Three-spin clusters in a Heisenberg magnet on a graph of six sites and seven bonds

Site i has spin sᵢ and spin vector Sᵢ (ħ = 1). Enclose the lowest eigenvalue E₀ of
  (a) H = S₁·S₂ + S₁·S₃ + S₂·S₃ + S₃·S₄ + S₃·S₅ + S₄·S₆ + S₅·S₆, with all spins 1/2
  (b) H = 3S₁·S₂ + 2S₁·S₃ + 2S₂·S₃ + 2S₃·S₄ + 2S₃·S₅ + 2S₄·S₆ + 2S₅·S₆, with all spins 1/2
  (c) H = 4S₁·S₂ + S₁·S₃ + S₂·S₃ + 3S₃·S₄ + 3S₃·S₅ + S₄·S₆ + S₅·S₆, with all spins 1/2
  (d) H = 4S₁·S₂ + 4S₁·S₃ + 4S₂·S₃ + 3S₃·S₄ + 3S₃·S₅ + 2S₄·S₆ + 2S₅·S₆, with all spins 1/2

(a) Giving each term its own lowest eigenvalue, E₀ ≥ −21/4. On the doublets of three spins ½, the swaps 2Sᵢ·Sⱼ + ½ act as reflections in mirrors 60° apart. So a cluster with couplings u, v, w has the levels −(u + v + w)/4 ± R/2, with R² = u² + v² + w² − uv − uw − vw, and a quartet at (u + v + w)/4. Split H into these parts:
  S₁·S₂ + S₁·S₃ + S₂·S₃ has R² = 1 + 1 + 1 − 1 − 1 − 1 = 0, minimum −3/4
  S₃·S₄ + S₃·S₅ has R² = 1 + 1 − 1 = 1, minimum −1
  S₄·S₆ + S₅·S₆ has R² = 1, minimum −1
So E₀ ≥ −11/4 = −2.75.

For an upper bound, take the state with
  S₄ + S₅ (spin 1) and S₃ + S₆ (spin 1) coupled to spin 0, with scalar product −2
  the singlet S₁·S₂ = −3/4
In a group of sites at its largest spin p, Sᵢ acts as sᵢ/p times the group's spin, and an inner bond gives sᵢsⱼ. A bond between separate factors of the state gives ⟨Sᵢᶻ⟩⟨Sⱼᶻ⟩. This gives ⟨H⟩ = −3/4 − 1/2 − 1/2 − 1/2 − 1/2 = −11/4 = −2.75. The bounds meet, so E₀ = −11/4 = −2.75.

(b) Term by term, E₀ ≥ −45/4. Split H into these parts:
  S₁·S₂ ≥ −3/4
  2S₁·S₂ + 2S₁·S₃ + 2S₂·S₃ has R² = 4 + 4 + 4 − 4 − 4 − 4 = 0, minimum −3/2
  2S₃·S₄ + 2S₃·S₅ has R² = 4 + 4 − 4 = 4, minimum −2
  2S₄·S₆ + 2S₅·S₆ has R² = 4, minimum −2
The shared terms add up: 1 + 2 = 3 for S₁·S₂. So E₀ ≥ −25/4 = −6.25.

For an upper bound, take the state with
  S₃ + S₆ (spin 1) and S₄ + S₅ (spin 1) coupled to spin 0, with scalar product −2
  the singlet S₁·S₂ = −3/4
This gives ⟨H⟩ = 3·(−3/4) + 2·(−1/2) + 2·(−1/2) + 2·(−1/2) + 2·(−1/2) = −25/4 = −6.25. The bounds meet, so E₀ = −25/4 = −6.25.

(c) Term by term, E₀ ≥ −21/2. Split H into these parts:
  3S₁·S₂ ≥ −9/4
  S₁·S₂ + S₁·S₃ + S₂·S₃ has R² = 0, minimum −3/4
  3S₃·S₄ + 3S₃·S₅ has R² = 9 + 9 − 9 = 9, minimum −3
  S₄·S₆ + S₅·S₆ has R² = 1, minimum −1
Here 3 + 1 = 4 for S₁·S₂. So E₀ ≥ −7.

For an upper bound, take the state with
  S₄ + S₅ (spin 1) and S₃ + S₆ (spin 1) coupled to spin 0, with scalar product −2
  the singlet S₁·S₂ = −3/4
This gives ⟨H⟩ = 4·(−3/4) + 3·(−1/2) + 3·(−1/2) − 1/2 − 1/2 = −7. The bounds meet, so E₀ = −7.

(d) Term by term, E₀ ≥ −33/2. Split H into these parts:
  4S₁·S₂ + 4S₁·S₃ + 4S₂·S₃ has R² = 16 + 16 + 16 − 16 − 16 − 16 = 0, minimum −3
  3S₃·S₄ + 3S₃·S₅ has R² = 9, minimum −3
  2S₄·S₆ + 2S₅·S₆ has R² = 4 + 4 − 4 = 4, minimum −2
So E₀ ≥ −8.

For an upper bound, take the state with
  S₄ + S₅ (spin 1) and S₃ + S₆ (spin 1) coupled to spin 0, with scalar product −2
  the singlet S₁·S₂ = −3/4
This gives ⟨H⟩ = 4·(−3/4) + 3·(−1/2) + 3·(−1/2) + 2·(−1/2) + 2·(−1/2) = −8. The bounds meet, so E₀ = −8.